Relaxation rate of a kinetically constrained spin chain

In equilibrium the sites of an infinite chain independently hold 0 or 1, with probabilities 2/3 and 1/3. Site i is redrawn at rate 1 in the surroundings 0·00, 0·10, 0·11, 1·11 and at rate 2 in the surroundings 0·01, 1·00 (the dot is site i), and is frozen otherwise. Bound the generator's gap Δ.

All bounds are rounded outwards (lower ones down, upper ones up). The percentage width comes from the printed bounds, as does the percentage after “at least”, which is rounded down.

Minus the generator is H = Σhᵢ, where hᵢ = g(1 − average over site i), and the rate g depends on the context, which is written with a dot for that site. A site with 11 on its right is always mobile, so that string can spread to free any site, and only constants are invariant.

On 2 free sites (in parentheses) between fixed ones, the slowest blocks of H are
0(00,01,10,11)00: [[2,−1,−1,0], [−2,3,0,−1], [−2,0,4,−2], [0,−2,−4,6]]/3, characteristic polynomial x(x − 1)(3x² − 12x + 10), eigenvalues 0, 1, (6 − √6)/3, (6 + √6)/3
0(00,01,10,11)01: [[3,−2,−1,0], [−4,5,0,−1], [−2,0,2,0], [0,−2,0,2]]/3, characteristic polynomial x(x − 1)(3x² − 9x + 4), eigenvalues 0, (9 − √33)/6, 1, (9 + √33)/6
0(00,01,10,11)10: [[3,−1,−2,0], [−2,3,0,−1], [−4,0,4,0], [0,−2,0,2]]/3, characteristic polynomial x(3x − 4)(3x² − 8x + 3), eigenvalues 0, (4 − √7)/3, 4/3, (4 + √7)/3
1(00,01,10,11)00: [[3,−1,−2,0], [−2,2,0,0], [−4,0,6,−2], [0,0,−4,4]]/3, eigenvalues 0, 2/3, 4/3, 3
1(00,01,11)10: [[1,−1,0], [−2,3,−1], [0,−2,2]]/3, characteristic polynomial x(9x² − 18x + 7), eigenvalues 0, (3 − √2)/3, (3 + √2)/3
1(00,01,10,11)11: [[1,−1,0,0], [−2,3,0,−1], [0,0,1,−1], [0,−2,−2,4]]/3, characteristic polynomial x(x − 1)(3x² − 6x + 1), eigenvalues 0, (3 − √6)/3, 1, (3 + √6)/3

On 3 free sites, the slowest blocks of H are
1(000,001,010,011,100,101,110,111)01: [[5,−2,−1,0,−2,0,0,0], [−4,5,0,−1,0,0,0,0], [−2,0,2,0,0,0,0,0], [0,−2,0,3,0,0,0,−1], [−4,0,0,0,8,−2,−2,0], [0,0,0,0,−4,4,0,0], [0,0,0,0,−4,0,4,0], [0,0,0,−2,0,0,0,2]]/3, characteristic polynomial x(3x − 4)(243x⁶ − 2349x⁵ + 8343x⁴ − 13833x³ + 11268x² − 4256x + 576), eigenvalues 0, 0.305, 0.593, 0.938, 4/3, …
1(000,001,010,011,100,101,110,111)11: [[5,−1,−2,0,−2,0,0,0], [−2,3,0,−1,0,0,0,0], [−4,0,5,−1,0,0,0,0], [0,−2,−2,5,0,0,0,−1], [−4,0,0,0,5,−1,0,0], [0,0,0,0,−2,3,0,−1], [0,0,0,0,0,0,1,−1], [0,0,0,−2,0,−2,−2,6]]/3, characteristic polynomial x(x − 1)(27x⁶ − 270x⁵ + 1041x⁴ − 1940x³ + 1781x² − 718x + 87), eigenvalues 0, 0.203, 0.711, 1, 1.38, …

A short certificate, checked exactly, is M = 0.34{h₁,h₂} + 0.37{h₂,h₃} + 0.29{h₃,h₄} + 0.45{h₁,h₃} + 0.55{h₂,h₄} + {h₁,h₄} + ΣᵢΣ_P aᵢ(P) g(P) Pᵢ ≥ 0, where h = Σg(P) P, with one projector P for each context:
context | g | a₁, a₂, a₃, a₄ | g − Σa
0·00 | 1 | 0.05, 0.09, 0.29, 0.27 | 0.3
0·01 | 2 | 0.4, 0.24, 0.55, 0.51 | 0.3
0·10 | 1 | −0.2, 0.35, 0.35, 0.2 | 0.3
0·11 | 1 | 0.2, 0.2, 0.15, 0.15 | 0.3
1·00 | 2 | 0.7, 0.8, 0.2, 0 | 0.3
1·11 | 1 | 0.38, 0.2, 0.2, −0.08 | 0.3
The anticommutators have total weight 1 at each distance up to 3, as in H², and farther terms commute and have products ≥ 0. So the translates of M add up to at most H² − 0.3H, and Δ ≥ 0.3.

Upper bounds. A test function Σₓe^(ikx)uₓ gives Δ ≤ f/S, its Dirichlet form over its variance, per site. Below, [w] is 1 where the string w occurs and 0 elsewhere. For u = [11] at k = 0, f sums probability × rate × |change|² over one direction of each move that contributes: 0(1→0)1 2/27 × 2/3 × 1; 1(1→0)00 4/81 × 4/3 × 1; 1(1→0)11 1/81 × 2/3 × 4. S is the Fourier sum of the covariances at all distances, and both come from unrounded values. The best few distinct bounds from each length of string, with k the best multiple of π/2 or π/3 for each u:
u | mean | covariance at distance 0, 1, … | k | S | f | Δ ≤
[0] | 2/3 | 2/9 | 0 | 2/9 | 62/243 | 31/27
[01] | 2/9 | 14/81, −4/81 | π | 22/81 | 82/243 | 41/33
[11] | 1/9 | 8/81, 2/81 | 0 | 4/27 | 4/27 | 1
[010] | 4/27 | 92/729, −16/729, 8/729 | π | 140/729 | 52/243 | 39/35
[111] | 1/27 | 26/729, 8/729, 2/729 | 0 | 46/729 | 62/729 | 31/23
[1101] | 2/81 | 158/6561, −4/6561, −4/6561, 8/6561 | 2π/3 | 182/6561 | 238/6561 | 17/13
[11101] | 2/243 | 482/59049, −4/59049, −4/59049, −4/59049, … | π/2 | 506/59049 | 790/59049 | 395/253
[111010] | 4/729 | 0.00546, −16/531441, −16/531441, −16/531441, … | π/3 | 0.005517 | 0.01033 | 1.88
Optimizing u on 2, 3, 7, 9 sites (2, 4, 64, 256 parameters, 0.6 s) gives Δ ≤ 0.974, 0.954, 0.7834, 0.7832 at k = 0, 7π/24, 19π/48, 19π/48.

Lower bounds. Let εₘ be the least nonzero level of m consecutive terms with the worst fixed boundary. Terms more than 2 apart commute, so their products are ≥ 0, and ‖h‖ ≤ 2. Squaring the block and adding its translates, as Knabe did, then gives Δ ≥ (mεₘ − 2² × 2)/(m − 2), which no length below makes positive. More flexibly, a semidefinite program makes Σᵢⱼhᵢhⱼ/(m − |i − j|) − γΣhᵢ/m + Y⊗1 − 1⊗Y ≥ 0 on the block, where Y acts on the excited states of m − 1 terms, within each class of strings that they connect. Over all translates Y cancels and only distant products are missing, so H² ≥ γH and Δ ≥ γ.
m | largest matrix | εₘ ≥ | that boundary | unknowns in Y | γ | seconds
3 | 8 | 0.2034 | 1…11 | 42 | 0.120 | 0.05
4 | 16 | 0.2717 | 1…10 | 217 | 0.616 | 0.09
5 | 32 | 0.2819 | 1…10 | 960 | 0.7744 | 0.6
6 | 64 | 0.2830 | 1…10 | 3968 | 0.7812 | 15
7 | 128 | 0.2830 | 1…10 | – | not run | 0.07
8 | 256 | 0.2830 | 1…10 | – | not run | 0.3

What mattered at m = 5. Each version of that inequality is limited by a worst block state (uncertified), whose products at distance 0, 1, … add up to about the best γ, in units of its energy. With Y = 0 it has 34, 24, 21, 20, 1% of its energy on successive terms, whereas Y forces equal shares.
version | % of its energy in the leading contexts | products by distance | γ
Y = 0 | 1·00: 45, 0·01: 20, 1·11: 14, 0·10: 8, the rest: 13 | 1.655, −0.466, −1.309, 0.045, 0.006 | none
no products beyond distance 2 | 0·00: 27, 1·00: 22, 0·10: 21, 0·01: 15, the rest: 15 | 1.364, −0.364, −0.564 | 0.435
full | 0·10: 25, 1·00: 24, 0·00: 18, 1·11: 12, the rest: 21 | 1.343, −0.374, −0.386, 0.142, 0.049 | 0.7744

So 0.7812 ≤ Δ ≤ 0.7832, a width of 0.26% of the upper bound. The level ε₈ ≤ 0.2831, with ≈0, ≈0, ≈0, <1, 22, 49, 18, 11% of its energy on successive terms, lies at least 63% below Δ: the ends put it inside the bulk gap.